The best shape of cluster for the Kondo–Heisenberg model on the breathing kagome lattice at n = 1

Spin-½ electrons move on an infinite two-dimensional lattice with sites A, B and C in each cell. Each site i also has a localized spin ½, labelled i′. Each cell's bonds, with the far end's cell offset in brackets, are of two types:
  α (up triangles): A–B, A–C, B–C, with t = 1, J′ = 0.2
  β (down triangles): B–A(1,0), C–A(0,1), B–C(1,−1), with t = 0.7, J′ = 0.1
Each site has four bonds.

  H = Σ_bonds [−t T_ij + J′ S_i′·S_j′] + Σ_sites J_K S_i·S_i′,

with T_ij = Σ_σ (c†_iσ c_jσ + h.c.), n_i = n_i↑ + n_i↓ and S_i the spin at i. Here J_K = −2. There is n = 1 electron per site, and e is the ground-state energy per site.

Which of these clusters of five sites gives the highest lower bound on e? Sites are named by position, so B10 is site B of cell (1,0).
  (a) B00 C00 A01 B01 A10
  (b) A00 B00 C00 A01 A10
  (c) A00 B00 C00 A01 B01
  (d) A01 B01 C01 C10 A11

Bounds are rounded outwards (lower ones down, upper ones up). Gaps come from the printed numbers.

Averaging a ground state over the lattice's symmetries keeps its energy and gives equivalent terms equal means. All sites are equivalent. So if a cluster operator h has the same total coefficient, for each type of term, as one cell of H − μ Σ n_i, then 3e − 3μ = ⟨h⟩, which is at least the lowest level λ of h over all sectors of particle number and Sᶻ. Each bound has its own best μ, and a cluster's means refer to a mixture of the lowest states of h with the right density. A cell has three α bonds and three β bonds, so with the sites numbered as listed, equal weights are:
cluster | bonds | shape | weight of a bond (α, β) | of a site
(a) | α 12 34, β 15 23 | path | 3/2, 3/2 | 3/5
(b) | α 12 13 23, β 25 34 | triangle, two dangling sites | 1, 3/2 | 3/5
(c) | α 12 13 23 45, β 34 | triangle, two dangling sites | 3/4, 3 | 3/5
(d) | α 12 13 23, β 24 25 45 | two triangles | 1, 1 | 3/5

Upper bounds come from trial states. Uncorrelated sites, filled at random so as to minimize just the on-site terms, have energy −0.5. A Fermi sea among frozen local spins (hardly any net spin) gives e ≤ −1.5882. Separate strips holding 5/6 of the bonds, in matrix-product states of bond dimension 120, give e ≤ −1.5521. A gap is the distance from a lower bound to −1.5882, relative to the energy −0.5 + 1.5882 = 1.0882 gained over the uncorrelated sites.

Each bound is at its best μ. N lists the particle numbers in one optimal mixture, with uncertified probabilities.
cluster | equal weights | optimized weights | gap | N | seconds
(a) | −2.6751 | −2.5753 | 91% | 5 | 3
(b) | −2.2489 | −2.1552 | 52% | 5 | 2
(c) | −2.4279 | −2.1649 | 53% | 4 (0.175), 5 (0.650), 6 (0.175) | 4
(d) | −2.0188 | −1.9065 | 29% | 5 | 2

Cluster (d) is best either way. Here a cluster with more bonds always gives the better optimized bound. Reweighting helps (c) most, by 0.2630.

The weights of (a), at μ = 0, round to
  h = −2.21 T_12 − 0.79 T_34 − 0.78 T_15 − 1.32 T_23 − 2.2 S_1·S_1′ − 2.24 S_2·S_2′ − 1.62 S_3·S_3′ + 0.03 S_4·S_4′ + 0.03 S_5·S_5′ + 0.5 S_1′·S_2′ + 0.1 S_3′·S_4′ + 0.14 S_1′·S_5′ + 0.16 S_2′·S_3′.
With 0, 1, 2, … electrons the lowest levels are about −0.47, −3.34, −6.08, −7.06, −7.720, −7.728, −7.720, −7.06, −6.08, −3.34, −0.47. The proved minimum gives e ≥ −7.7276/3 ≥ −2.5759. A separate certificate, not shown, has less rounded coefficients, and its own minimum over all particle numbers gives −2.5753.

The weights of (b), at μ = −0.11, round to
  h = −1.61(T_12 + T_13)/2 − 1.39 T_23 − 2.1(T_25 + T_34)/2 + 0.03 S_1·S_1′ − 5.27(S_2·S_2′ + S_3·S_3′)/2 − 0.76(S_4·S_4′ + S_5·S_5′)/2 + 0.35(S_1′·S_2′ + S_1′·S_3′)/2 + 0.25 S_2′·S_3′ + 0.3(S_2′·S_5′ + S_3′·S_4′)/2 − 0.25 n_1 − 0.05(n_2 + n_3)/2 + 0.63(n_4 + n_5)/2.
The levels are about −0.31, −3.13, −5.41, −5.80, −6.135, −6.136, −6.132, −5.10, −4.01, −2.08, 0.35. The proved minimum gives e ≥ [−6.1356 − 0.11 × 3]/3 = −2.1552.

For (d), at μ = 0.26, h is the sum over rows of the coefficient times the average of the operators.
operators | equal share | mean at equal shares (uncertified) | optimized coefficient, rounded
T_ij on α bonds, total −3:
  T_12, T_23 | 2/3 | 1.01 | −2.7
  T_13 | 1/3 | 1.52 | −0.3
T_ij on β bonds, total −2.1:
  T_24, T_25 | 2/3 | 0.89 | −2.1
  T_45 | 1/3 | 0.66 | 0
S_i·S_i′, total −6:
  S_1·S_1′, S_3·S_3′ | 2/5 | 0.08 | −0.71
  S_2·S_2′ | 1/5 | 0.06 | −5
  S_4·S_4′, S_5·S_5′ | 2/5 | 0.14 | −0.29
S_i′·S_j′ on α bonds, total 0.6:
  S_1′·S_2′, S_2′·S_3′ | 2/3 | −0.0008 | 0.43
  S_1′·S_3′ | 1/3 | −0.72 | 0.17
S_i′·S_j′ on β bonds, total 0.3:
  S_2′·S_4′, S_2′·S_5′ | 2/3 | −0.44 | 0.21
  S_4′·S_5′ | 1/3 | 0.25 | 0.09
n_i, total −0.78:
  n_1, n_3 | 2/5 | 0.79 | −0.5
  n_2 | 1/5 | 0.76 | −0.28
  n_4, n_5 | 2/5 | 1.33 | 0
The levels are about −0.24, −3.64, −6.06, −6.29, −6.498, −6.501, −6.496, −6.489, −6.37, −4.60, −1.80. The proved minimum gives e ≥ [−6.5007 + 0.26 × 3]/3 = −1.9069. A separate certificate with less rounded coefficients gives −1.9065. Equal weights let ⟨S_1′·S_2′⟩ exceed ⟨S_1′·S_3′⟩ by 0.72, and the optimum brings both to about −0.23.

The gap 0.3183 of (d) splits among the terms of H by the difference of their uncertified means:
term | coefficient per site | mean in the bound | in the best trial state | part of the gap
T_ij on α bonds | −1 | 0.964 | 0.884 | 0.080
T_ij on β bonds | −0.7 | 0.950 | 0.745 | 0.144
S_i·S_i′ | −2 | 0.104 | 0.073 | 0.062
S_i′·S_j′ on α bonds | 0.2 | −0.232 | −0.125 | 0.021
S_i′·S_j′ on β bonds | 0.1 | −0.233 | −0.125 | 0.011

Two shapes can share H, each adding its own λ. Pairing (d) with (b) gains nothing at this precision. No other pair was tried.

Result: −1.9065 ≤ e ≤ −1.5882, a gap of 29%. The lower bound comes from the separate certificate for cluster (d).

With J_K and J′ tripled, the optimized bounds become (a) −3.3380, (b) −2.8562, (c) −2.8790 and (d) −2.5734, so the lead is unchanged.